Delsarte–Yudin bounds for 45 axes on ℝP² with the softened repulsion 1/(r² + 0.05)

N = 45 undirected axes in ℝ³ act as classical particles. Two at an angle θ have the distance r = sin θ. The energy E sums 1/(r² + 0.05) over all 990 pairs, and E₀ is its minimum.

Bounds are rounded outwards (lower ones down, upper ones up). Gaps come from the printed bounds, and shares of the gap are rounded so that they add up.

With t = cos²θ, a pair has f(t) = 1/(1.05 − t). The zonal polynomials of ℝP² are P₁ = (3t − 1)/2, P₂ = (35t² − 30t + 3)/8, P₃ = (231t³ − 315t² + 105t − 5)/16, P₄ = (6435t⁴ − 12012t³ + 6930t² − 1260t + 35)/128, P₅ = (46189t⁵ − 109395t⁴ + 90090t³ − 30030t² + 3465t − 63)/256, P₆ = (676039t⁶ − 1939938t⁵ + 2078505t⁴ − 1021020t³ + 225225t² − 18018t + 231)/1024, … By the addition theorem, each structure factor S_k = 1 + (2/45) Σ_pairs P_k(t) is a sum of squares. For h = Σ c_k P_k,
E = 1012.5 c₀ − 22.5 h(1) + Σ_pairs (f − h) + 22.5 Σ_(k≥1) c_k S_k,
so E₀ ≥ 1012.5 c₀ − 22.5 h(1) if h ≤ f and c₁, c₂, … ≥ 0.

Where should h touch f? The uniform moments are ⟨t^j⟩ = 1/3, 1/5, 1/7, 1/9, 1/11, 1/13, 1/15, 1/17, … If S₁ to S_m vanished, a particle's 44 partners would have Σ t^j = 45⟨t^j⟩ − 1 = 14, 8, 38/7, 4, 34/11, 32/13, 2, 28/17, … up to j = m. Rule m, the Gauss or Radau quadrature for these sums, puts w partners at each root t of a polynomial. As f's derivatives are nonnegative, its Hermite interpolant there is an h ≤ f. Each has c_k ≥ 0, and proves E₀ ≥ 22.5 Σ w f. The last column is the rule's own 1 + Σ w P_(m+1)(t), which no real configuration can make negative. All entries are calculated from the unrounded t and w.
m | polynomial | t (w) | f(t) | lower bound | S_(m+1)
1 | 22t − 7 | 7/22 (44) | 1.366 | 1352 | −16
2 | t(7t − 4) | 0 (19.5), 4/7 (24.5) | 0.9524, 2.090 | 1569 | −12
3 | 91t² − 74t + 7 | 0.109 (28.54), 0.704 (15.46) | 1.063, 2.889 | 1687 | −10
4 | t(147t² − 154t + 31) | 0 (12.39), 0.272 (20.88), 0.776 (10.73) | 0.9524, 1.285, 3.647 | 1749.5 | −8.2
5 | 231t³ − 294t² + 91t − 4 | 0.052 (20.22), 0.404 (15.7), 0.816 (8.08) | 1.002, 1.549, 4.272 | 1779.7 | −6.2
6 | t(572t³ − 847t² + 350t − 35) | 0 (8.88), 0.147 (16.29), 0.496 (12.21), 0.837 (6.62) | 0.9524, 1.108, 1.806, 4.699 | 1792.28 | −3.8
7 | 2431t⁴ − 4004t³ + 2002t² − 308t + 7 | 0.027 (14.74), 0.228 (13.14), 0.546 (10.12), 0.846 (6) | 0.9778, 1.217, 1.983, 4.891 | 1795.92 | 0
The rule for m = 8 is the same. Rule 7 has S₉ = 10, S₁₀ = −3.1, S₁₁ = −0.18, S₁₂ = 0.32, S₁₃ = 0.56.

For an explicit h of degree 5, round the nodes to 0.05, 0.05, 0.4, 0.4, 0.8, 0.8 (doubled where h is tangent). Calculated unrounded and shown to 4 decimals, f's divided differences are
order 0: 1, 1, 1.5385, 1.5385, 4, 4
order 1: 1, 1.5385, 2.3669, 6.1538, 16
order 2: 1.5385, 2.3669, 9.4675, 24.6154
order 3: 2.3669, 9.4675, 37.8698
order 4: 9.4675, 37.8698
order 5: 37.8698
h = 1 + (t − 0.05) + 1.5385(t − 0.05)² + 2.3669(t − 0.05)²(t − 0.4) + 9.4675(t − 0.05)²(t − 0.4)² + 37.8698(t − 0.05)²(t − 0.4)²(t − 0.8)
= 0.9431 + 1.3368t − 5.3775t² + 30.2959t³ − 54.9112t⁴ + 37.8698t⁵
= 1.9827 + 3.2998 P₁ + 2.4935 P₂ + 1.4792 P₃ + 0.6918 P₄ + 0.2099 P₅.
Here f − h = (t − 0.05)²(t − 0.4)²(t − 0.8)² f⁽⁶⁾(ξ)/720 ≥ 0, h(1) = 10.1569 and E₀ ≥ 1778.

Rule 7 violates S₁₀ ≥ 0. Linear programs go further, with h ≤ f proved in interval arithmetic.
degree | k > 7 held at S_k ≈ 0 | nearest shells t (w) with w ≥ 0.01, uncertified | lower bound | next S_k ≤ −0.002 (k ≤ 24) | seconds
10 | 10 | 0.24 (12.44), 0.55 (9.9), 0.846 (5.96) | 1796.07 | S₁₁ = −3.5 | 0.05
11 | 10, 11 | 0.281 (8.7), 0.557 (9.41), 0.847 (5.9) | 1796.27 | S₁₂ = −3.3 | 0.07
12 | 10, 11, 12 | 0.383 (4.23), 0.57 (8.31), 0.847 (5.83) | 1796.47 | S₁₃ = −2.6 | 0.08
13 | 10, 11, 12, 13 | 0.462 (4.82), 0.59 (6.31), 0.848 (5.77) | 1796.61 | S₁₄ = −1.4 | 0.08
24 | 10, 11, 12, 13, 14, 17, 20, 21, 22 | 0.495 (5.81), 0.605 (4.74), 0.848 (5.75) | 1796.66 | – | 0.07

The best of 1000 numerical descents has, numerically, the point group D5d and 7 kinds of site, with t from 0.002 to 0.879. Its verified energy gives 1796.66 ≤ E₀ ≤ 1798.13. Random positions average 2128.7, so the correlation energy (the amount that the upper bound saves) is 330.6. Relative to the correlation energy, the gap is 135% at degree 1, 69% at 2, 34% at 3, 15% at 4, 5.6% at 5, 1.8% at 6, 0.67% at 7, 0.62% at 10, 0.56% at 11, 0.50% at 12, 0.46% at 13 and 0.44% at 24.

Of the remaining gap of 1.47, Σ (f − h) supplies 44.7% (all shares are uncertified, and from unrounded values). Here the trial's pairs are assigned to the relaxed optimum's nearest shell in t, for the first 7 of 9:
r | partners, relaxed | partners, trial | share of gap
0.389 | 5.75 | 5.78 | 42.2%
0.629 | 4.74 | 5.56 | 2.2%
0.711 | 5.81 | 5.33 | 0.3%
0.848 | 3.53 | 2.89 | under 0.1%
0.874 | 5.64 | 6.89 | under 0.1%
0.925 | 4.69 | 4 | under 0.1%
0.976 | 5.17 | 3.78 | under 0.1%
The S_k supply 55.3%, with 20.5% from those that the next table leaves out. Forbidding P_k at degree 24 adds the last column to the relative gap. A 0 means zero within the solvers' tolerance.
k | c_k | relaxed S_k | trial S_k | share of gap | loss
1 | 3.60 | 0 | 4.0×10⁻⁵ | 0.2% | 236%
2 | 2.93 | 0 | 0.00035 | 1.6% | 118%
5 | 0.569 | 0 | 0.013 | 11.5% | 11%
6 | 0.224 | 0 | 0.031 | 10.8% | 4.2%
7 | 0.0553 | 0 | 0.081 | 6.9% | 1.2%
8 | 0 | 1.4 | 1.7 | 0% | 0
9 | 0 | 6.1 | 5.2 | 0% | 0
10 | 0.0132 | 0 | 0.19 | 3.8% | 0.12%

No slack term can exceed the gap, so a ground state has every r ≥ 0.2 (by interval bounds on the last f − h; the trial's least is 0.348) and S₁ ≤ 1.47/(22.5c₁) ≤ 0.019.